A donor in a prolate valley

The masses along x, y and z are 1, 1 and 5. In effective atomic units H = ½p_x² + ½p_y² + 0.1p_z² − 1/r. Enclose E, the lowest level with L_z = m = 1 and even parity under z → −z, in the 3D continuum.

Bounds are rounded outwards (lower ones down, upper ones up). Gaps and percentages come from the printed numbers.

Lowering every inverse mass to 0.2 leaves a Coulomb level with n = 2, so E ≥ −1/(2·0.2·2²) ≥ −0.6250. The kinetic energy contains 0.1(p_x² + p_y² + p_z²) and 0.4(p_x² + p_y²). Each can take part of the charge, as a Coulomb problem in 3 and 2 dimensions with n ≥ 2 and 3/2. Shares in the ratio 0.8 : 1.8 give E ≥ −1/5.2 ≥ −0.1924. From above, the trial function r e^(−λr) with nℓ = 2p has ⟨H⟩ = 0.42λ² − 0.5λ, and λ = 0.6 gives E ≤ −0.1488.

To prove E ≥ ε, show that H − ε has no negative eigenvalue. For a share t of the kinetic energy, write H − ε = [t(p² + λ²)/2 − 1/r] + W. The bracket is diagonal in the Sturmians, which are Coulomb functions with the common exponent λ and ⟨1/r⟩ = 1. Its entries are tλn − 1, with n = radial nodes + ℓ + 1, so only the first few are negative. W is a sum of squares ‖Xψ‖². Projecting each Xψ on a few Sturmians can only lower it, and leaves a finite matrix (Bazley–Fox).

Take t = 0.2, λ = 1.3 and ε = −0.1691, so that W = 0.4(p_x² + p_y²) + 0.0001. Drop the last term, which is positive. Let c₁ to c₉ be ψ's coefficients on (nℓ) = 2p, 3p, 4p, 4f, 5p, 5f, 6p, 6f, 6h. The bracket is nonnegative on all others, and on these it gives
  −0.48c₁² − 0.22c₂² + 0.04c₃² + 0.04c₄² + 0.3c₅² + 0.3c₆² + 0.56c₇² + 0.56c₈² + 0.56c₉².
Projected on n ≤ 5, the term in p_x² + p_y² adds
  0.8233(c₁ + (9/19)c₂ − (2√10/95)c₃ + 0.3727c₄ − (√5/19)c₅ + (4√30/133)c₆ − (√35/95)c₇ + 0.06989c₈)²
  + 0.9853(c₂ + (√10/6)c₃ − (√15/126)c₄ − (√5/9)c₅ + (4√30/63)c₆ − (√35/45)c₇ + (4√15/105)c₈)²
  + 1.040(c₃ − (√6/42)c₄ + (4√2/15)c₅ − (2√3/105)c₆ − (√14/15)c₇ + (4√6/35)c₈)²
  + 0.9211(c₄ + (5√2/62)c₆ − (7/62)c₈ + (5√14/31)c₉)²
  + 0.7765(c₅ − (√6/28)c₆ + (2√7/7)c₇ − (3√3/28)c₈)²
  + 0.3594(c₆ + (√2/3)c₈ − (√7/15)c₉)²
  + 0.2600(c₇)²
  + 0.2600(c₈)²
  + 0.2600(c₉)².
The sum has the diagonal 0.343, 0.950, 1.36, 1.08, 1.30, 0.820, 1.35, 1.05, 1.17. Eliminating c₉ down to c₁ gives the pivots 1.17, 1.04, 1.31, 0.771, 1.06, 0.778, 1.02, 0.508, 0.020. With no negative pivots, E ≥ −0.1691.

Now every square is projected on n ≤ N + 1 and ℓ ≤ max ℓ + 1. The upper bound is Rayleigh–Ritz's on n ≤ N, with its own λ, and both are checked in interval arithmetic.
N | max ℓ | functions | λ | t | lower | upper | gap/binding | seconds, given λ
2 | 1 | 1 | 1.4 | 0.19 | −0.202 | −0.148 | 0.33 | 0.07
3 | 2 | 2 | 1 | 0.19 | −0.178 | −0.148 | 0.19 | 0.07
4 | 3 | 4 | 1.2 | 0.2 | −0.1647 | −0.1591 | 0.035 | 0.07
6 | 5 | 9 | 1.2 | 0.2 | −0.16157 | −0.16092 | 0.0040 | 0.08
8 | 7 | 16 | 1.2 | 0.19 | −0.161317 | −0.161198 | 7.4e-4 | 0.08
11 | 10 | 30 | 1.5 | 0.14 | −0.1612677 | −0.1612494 | 1.1e-4 | 0.08
15 | 11 | 54 | 1.5 | 0.14 | −0.1612590 | −0.16125722 | 1.1e-5 | 0.09
21 | 13 | 98 | 2 | 0.08 | −0.16125802 | −0.16125786 | 9.9e-7 | 0.1
The binding energy obeys 0.16125786 ≤ −E ≤ 0.16125802, and relative gaps use its lower end. The earlier lower bounds fall short of the best upper one by 288% (heaviest mass), 19% (split charge) and 4.9% (the worked projection).

At N = 15 and ε = −0.1612590, W = 0.43(p_x² + p_y²) + 0.03p_z² + 0.003759. Without the term in p_x² + p_y², the bound is −0.83; without p_z², the bound is −0.1680.

Keeping only the lowest angular momenta, at N = 15 and the same λ, with t searched afresh:
max ℓ | its weight in ψ at N = 21 (uncertified) | lower | upper
1 | 0.91012 | −0.181 | −0.148
3 | 0.08142 | −0.1633 | −0.1593
5 | 0.00765 | −0.16145 | −0.16100
7 | 7.3e-4 | −0.161279 | −0.161227
9 | 7.1e-5 | −0.1612608 | −0.1612540

The best Ritz function's moments (uncertified), with the first trial's in brackets, are ⟨1/r⟩ ≈ 0.323 (0.300), ⟨x² + y²⟩ ≈ 17.1 (16.7), ⟨z²⟩ ≈ 1.45 (4.17), ⟨p_x² + p_y²⟩ ≈ 0.283 (0.288) and ⟨p_z²⟩ ≈ 0.195 (0.0720).

Varying the mass along z:
mass along z | binding at least | at most
1.5 | 0.13493 | 0.13495
3.5 | 0.15403 | 0.15404
5 | 0.16125 | 0.16126
7 | 0.16758 | 0.16760

The sector's lowest level of H + gp_z² is concave in g, and its slope is the mean ⟨p_z²⟩. So the chords between lower bounds at ±g and E ≤ −0.16125786 enclose that mean.
g | lower at g | lower at −g | mean ≥ | ≤
0.03 | −0.15599499 | −0.16795248 | 0.175 | 0.224
0.003 | −0.16067927 | −0.16185060 | 0.1928 | 0.1976
0.0003 | −0.16119954 | −0.16131665 | 0.1944 | 0.1960